The occupation of 17a in nitramide from energy bounds alone

Nitramide, H₂N₂O₂, has the SMILES N[N+](=O)[O-], whose order numbers its heavy atoms. The conformer taken has these (x, y, z) in Å: N1 (0, 0.22, −0.74), N2 (0, 0.06, 0.64), O3 (1.10, 0.03, 1.18), O4 (−1.10, 0.02, 1.18), H on N1 (−0.86, −0.16, −1.13), H on N1 (0.86, −0.16, −1.13). Ĥ is the Coulomb Hamiltonian of 8 electrons (24 more are frozen) in 7 orbitals: 13a² 14a² 15a² 16a² of Hartree–Fock (RHF) in cc-pVDZ, and the span of their 3 most occupied MP2 natural virtuals. Its rounded integrals define a finite-basis problem, not the continuum one. Energies are in mEh, with totals counted from E(RHF) = −259.662 Eh. The Fock levels are 13a −524, 14a −498 (50% on O3), 15a −490 (68% on N1), 16a −462, 17a 235 (46% on N2), 18a 847 and 19a 1012. Percentages are uncertified weights of orbitals on atoms and, below, of vectors in excitations i → a of the RHF determinant (only the largest are listed).

ψ is the lowest of 490 ¹A states (in C₁), and A is the occupation of 17a, the number of electrons in that orbital. Operators are projected on these states. Enclose ⟨A⟩ in ψ from the concavity of the lowest energy of Ĥ + λA, using a sharp floor under the second level and these trial states, found anew at each λ in fixed orbitals: configuration interaction truncated by excitation rank. Bounds are rounded outwards. Widths are taken from the printed bounds; other table entries, intermediate steps and diagnostics use unrounded values.

As exceptions, the worked example's bounds on ⟨A⟩, its δ, each λ* and ratios quoted in the text come from the printed numbers. The Ritz bound U is rounded up, and Temple's L down.

The RHF value is 0. A's spectrum lies between A₋ = 0 and A₊ = 2. With ψ as a trial state, the lowest ¹A level of Ĥ + λA obeys E₀(λ) ≤ E₀(0) + λ⟨A⟩. So ⟨A⟩ is enclosed by a Ritz bound U ≥ E₀(0) and Temple's L = E − σ²/(β − E) ≤ E₀(±λ), where E and σ are a trial state's mean energy and spread. β is the second level (at λ = 0, 93% 14a → 17a) rounded down, and is proved by an untimed Cholesky factorization after lifting the lowest state. λ is in mEh.

CISDT (255 functions) has U = −68.8. At λ = 500, L = −52.32 − 59.204²/(760 + 52.32) ≈ −56.7, so ⟨A⟩ ≥ (−56.7 + 68.8)/500 ≈ 0.02. At λ = −100, L = −75.74 − 78.610²/(137 + 75.74) ≈ −104.8, so ⟨A⟩ ≤ (−68.8 + 104.8)/100 ≈ 0.36.
λ | E | σ | β | L | ⟨A⟩
−500 | −427.5 | 34.4 | −384 | −454.7 | ≤ 0.78
−200 | −86.8 | 87.9 | 27 | −154.7 | ≤ 0.43
−100 | −75.7 | 78.6 | 137 | −104.8 | ≤ 0.36
−50 | −72.0 | 75.5 | 191 | −93.7 | ≤ 0.50
−20 | −70.0 | 73.9 | 223 | −88.7 | ≤ 1.00
0 | −68.9 | 72.9 | 244 | −85.9 | –
100 | −63.9 | 68.9 | 349 | −75.5 | ≥ −0.07
200 | −60.2 | 65.8 | 453 | −68.6 | ≥ 0.00
500 | −52.3 | 59.2 | 760 | −56.7 | ≥ 0.02
1000 | −44.6 | 52.6 | 861 | −47.7 | ≥ 0.02
2000 | −36.5 | 45.4 | 866 | −38.9 | ≥ 0.01

Summed over excited states, the uncertified curvature −E₀″(0) is χ = 2×0.0665²/453 (62% 15a → 17a) + 2×0.213²/840 (75% 16a² → 17a²) + 2×0.0919²/949 (44% 13a² → 17a²) + 2×0.103²/1715 (31% 13a 16a → 17a 19a) + … ≈ 0.000200. If the uncertainty δ = U − L(0) = 17.1 and χ stayed constant, ±λ would give a width of 2δ/λ + χλ, which is least, 0.17, at λ* = √(34.2/0.000200) ≈ 410. At the two best λ, though, E − L is 4.3 and 29. Of the actual 0.34, rounding aside, about 83% comes from the errors of L, 11% from curvature and the rest from the error of U. Upper bounds E cannot replace L: doing so at λ = ±20 would claim [0.0552, 0.0589], and miss the true 0.0600.

For each trial space, trying round λ in a range set by λ*, the excitation gap and A's spread, and with the width in units of 0.0600, the distance from RHF's 0 to the uncertified true 0.0600:
trial | dimension | ms each | δ | λ* | best λ tried | lower | upper | width
RHF | 1 | <0.1 | 530 | 2300 | 2000, −100 | A₋ | A₊ | 33
CISD | 91 | 0.5 | 27 | 520 | 1000, −100 | 0.01 | 0.52 | 8.5
CISDT | 255 | 3 | 17 | 410 | 500, −100 | 0.02 | 0.36 | 5.7
CISDTQ | 420 | 7 | 0.32 | 57 | ±50 | 0.050 | 0.074 | 0.40
CISDTQ5 | 480 | 10 | 0.098 | 31 | 50, −20 | 0.053 | 0.068 | 0.25

From CISDT to CISDTQ5, δ shrinks 170-fold and the width 23-fold. The largest changes of occupation from RHF are 13a −0.011, 14a −0.016, 16a −0.055, 17a +0.060 and 18a +0.017 (uncertified).

Varying N1–N2 (moving its two sides rigidly), with new orbitals but λ kept near its best value above, CISDTQ5 gives:
N1–N2 | RHF value | β − U | δ | λ | lower | upper
1.20 Å | 0 | 343 | 0.068 | 50, −20 | 0.0470 | 0.0570
1.39 Å | 0 | 314 | 0.098 | 50, −20 | 0.053 | 0.068
1.50 Å | 0 | 308 | 0.10 | 50, −20 | 0.056 | 0.072
1.70 Å | 0 | 302 | 0.097 | ±20 | 0.061 | 0.076